The hyperfine ground state of a metal ion with 17 nuclei

A spin 1/2, S₁, has H = Σ A S₁·I (model values, MHz) with 1 × ⁵⁹Co (I = 7/2, A = 50), 6 × ¹H (I = 1/2, A = 24), 6 × ³¹P (I = 1/2, A = 12) and 4 × ³¹P (I = 1/2, A = 8). Bound the lowest energy E₀.

Bounds are rounded outwards (lower ones down, upper ones up), term by term in the sums for δ. Errors come from the printed bounds.

E₀ is at least the sum of the minima of H's parts, and for spins a ≤ b a dot product lies between −a(b+1) and ab. Nucleus by nucleus, E₀ ≥ −50×(1/2)×(7/2 + 1) − 6×24×(1/2)×(1/2 + 1) − 6×12×(1/2)×(1/2 + 1) − 4×8×(1/2)×(1/2 + 1) = −298.5.

Call the groups' total spins S₂ to S₅. A star of bonds has no sign problem, so by Perron–Frobenius the ground state has each at its largest size, K = 7/2 for S₂, 6×1/2 = 3 for S₃, 6×1/2 = 3 for S₄ and 4×1/2 = 2 for S₅. Lieb–Mattis gives its total spin, S = |7/2 + 3 + 3 + 2 − 1/2| = 11. The collinear state gives E₀ ≤ −(1/2)×(50×7/2 + 24×3 + 12×3 + 8×2) = −149.5, and group by group E₀ ≥ −50×(1/2)×(7/2 + 1) − 24×(1/2)×(3 + 1) − 12×(1/2)×(3 + 1) − 8×(1/2)×(2 + 1) = −196.5.

Slice the couplings into nested layers, each with one coupling to a sum of spins S(…):
  26 S₁·S₂ ≥ −26×(1/2)×(7/2 + 1) = −58.5
  12 S₁·S(2,3) ≥ −12×(1/2)×(13/2 + 1) = −45
  4 S₁·S(2,3,4) ≥ −4×(1/2)×(19/2 + 1) = −21
  8 S₁·S(2,3,4,5) ≥ −8×(1/2)×(23/2 + 1) = −50
So E₀ ≥ −174.5.

For spin 1/2 and A > 0 the ground state has every group up and the central spin down, mixed with single flip-flops. Its energy is −ΣAK/2 − δ, where the secular equation reads δ = Σ A²K/(2ΣAK + 2δ − A). Here 2ΣAK = 598 and A²K = 50²×7/2 = 8750, 24²×3 = 1728, 12²×3 = 432, 8²×2 = 128. The right side falls with δ, so upper and lower bounds alternate, starting from half the largest A:
  δ ≤ 25 gives δ ≥ 8750/598 + 1728/624 + 432/636 + 128/640 ≥ 14.63 + 2.76 + 0.67 + 0.2 = 18.26
  δ ≥ 18.26 gives δ ≤ 8750/584.52 + 1728/610.52 + 432/622.52 + 128/626.52 ≤ 14.97 + 2.84 + 0.7 + 0.21 = 18.72
  δ ≤ 18.72 gives δ ≥ 8750/585.44 + 1728/611.44 + 432/623.44 + 128/627.44 ≥ 14.946 + 2.826 + 0.692 + 0.204 = 18.668
  δ ≥ 18.668 gives δ ≤ 8750/585.336 + 1728/611.336 + 432/623.336 + 128/627.336 ≤ 14.949 + 2.827 + 0.694 + 0.205 = 18.675
So E₀ ≥ −(598/4 + 18.675) = −168.175, and E₀ ≤ −168.168.

From above, couple spins of sizes a and b to c (a ⊗ b → c), step by step. In a coupled state Sᵢ acts as gᵢS(X) (projection theorem), with g = 1 at first. Joining X to Y adds the energy G times the product S(X)·S(Y), where G = Σ A gᵢgⱼ over the bonds between them:
  Align S(2,3) to 13/2: g = 6/13 for spin 3 and 7/13 for spin 7/2.
  Align S(4,5) to 5: g = 2/5 for spin 2 and 3/5 for spin 3.
  S₁ with S(2,3), 1/2 ⊗ 13/2 → 6: product (42 − 0.75 − 48.75)/2 = −3.75, G = 50×(7/13) + 24×(6/13) = 38, energy −142.5; g scales by (0.75 − 3.75)/42 = −1/14 and 15/14.
  S(1,2,3) with S(4,5), 6 ⊗ 5 → 11: product (132 − 42 − 30)/2 = 30, G = 12×(−1/14)×(3/5) + 8×(−1/14)×(2/5) = −26/35, energy −156/7.
So E₀ ≤ −142.5 − 156/7 = −2307/14, with S = 11.

Diagonalizing 5 states certifies −168.1721 ≤ E₀ ≤ −168.1720 MHz. Measured from the upper end, and relative to the 18.672 that it gains below the collinear state, the errors are 698% for nuclei, 152% for groups, 34% for layers, 0.016% for δ's lower bound on E₀ and 18% for the coupled state. At total Sᶻ = 11, ⟨Sᶻ⟩ ≈ −0.441 for S₁, 3.452 for S₂, 2.991 for S₃, 2.998 for S₄ and 1.999 for S₅, which add up to it apart from rounding.